The critical coupling of a finite-range well on the half-line

(a) A particle on the half-line x > 0, with ψ(0) = 0, has H = p² − λv, with ħ = 1, v = 1 − x for 0 < x < 1 and v = 0 beyond. Enclose the coupling λ₁ above which it has a negative level.
(b) As in (a), with v = 1 − x² in place of 1 − x.

Bounds are rounded outwards (lower ones down, upper ones up), and β is rounded up. Gaps and percentages come from the rounded numbers as printed.

(a) Writing ψ = xf(x) makes f a radial function in 3 dimensions, with ∇²f = f″ + 2f′/x and weight x². At zero energy f ∝ 1/x outside, so f′(1) = −f(1). Let G invert f ↦ −∇²f; here Gxⁿ = (n + 3 − xⁿ⁺²)/((n + 2)(n + 3)). Then 1/λ₁ is the top eigenvalue of the positive Birman–Schwinger operator K = Gv. The trace of K is (Gv)(0) = 1/2 − 1/3 = 1/6, so λ₁ ≥ 6.

For f > 0 and g = Kf, −∇²g = vf, so Barta's inequality and the Rayleigh quotient of g give inf f/g ≤ λ₁ ≤ ∫vfg/∫vg². Integrals use ∫xⁿ = 1/(n + 3) with the weight.

With f = 3 − x², vf = 3 − 3x − x² + x³ and g = (1/60)h, where h = 27 − 30x² + 15x³ + 3x⁴ − 2x⁵.
  (27 − 30x² + 15x³ + 3x⁴ − 2x⁵)(f/g − 20/3) = 140x² − 100x³ − 20x⁴ + 40x⁵/3 = (40/3)x³(x − 3/4)² + x²(140 − 215x/2) ≥ 0
  ∫vfh = 27 − 81/4 − 117/5 + 27 − 6/7 − 15/2 + 2 + 1/2 − 2/11 = 6639/1540
  ∫vh² = 243 − 729/4 − 324 + 405 + 36 − 1035/4 + 117 + 33/2 − 261/11 + 13/4 + 16/13 − 2/7 = 132003/4004
So λ₁ ≥ 20/3 > 6.6666 and λ₁ ≤ 60·(6639/1540)/(132003/4004) < 7.8460.

By the trace, K's other eigenvalues are at most 1/6 − 14667/115076 ≤ 0.04 = β. This f has ∫vf² = 3 − 9/4 − 6/5 + 1 + 1/7 − 1/8 = 159/280, and Temple's inequality for K gives λ₁ ≥ (∫vfg − β∫vf²)/(∫vg² − β∫vfg) = (2213/30800 − 0.04·(159/280))/(14667/1601600 − 0.04·(2213/30800)) > 7.8196.

So 7.8196 ≤ λ₁ ≤ 7.8460, a gap of 0.34% of λ₁ itself. Numerically (uncertified) λ₁ ≈ 7.83735. On the same scale the lower bounds 6.0000, 6.6666 and 7.8196 miss it by 23%, 15% and 0.23%, and the upper by 0.11%.

(b) The trace of K is (Gv)(0) = 1/2 − 1/4 = 1/4, so λ₁ ≥ 4.

With f = 3 − x², vf = 3 − 4x² + x⁴ and g = (1/210)h, where h = 140 − 105x² + 42x⁴ − 5x⁶.
  (140 − 105x² + 42x⁴ − 5x⁶)(f/g − 9/2) = 525x²/2 − 189x⁴ + 45x⁶/2 = x²(1 − x²)(333/2 − 45x²/2) + 96x² ≥ 0
  ∫vfh = 140 − 175 + 98 − 32 + 62/11 − 5/13 = 5184/143
  ∫vh² = 19600/3 − 9800 + 7455 − 33005/9 + 13034/11 − 3234/13 + 89/3 − 25/17 = 32500096/21879
So λ₁ ≥ 9/2 = 4.5 and λ₁ ≤ 210·(5184/143)/(32500096/21879) < 5.1250.

By the trace, K's other eigenvalues are at most 1/4 − 253907/1301265 ≤ 0.055 = β. This f has ∫vf² = 3 − 3 + 1 − 1/9 = 8/9, and Temple's inequality for K gives λ₁ ≥ (∫vfg − β∫vf²)/(∫vg² − β∫vfg) = (864/5005 − 0.055·(8/9))/(8125024/241215975 − 0.055·(864/5005)) > 5.1154.

So 5.1154 ≤ λ₁ ≤ 5.1250, a gap of 0.19% of λ₁ itself. Numerically (uncertified) λ₁ ≈ 5.12167. On the same scale the lower bounds 4.0000, 4.5000 and 5.1154 miss it by 22%, 12% and 0.12%, and the upper by 0.065%.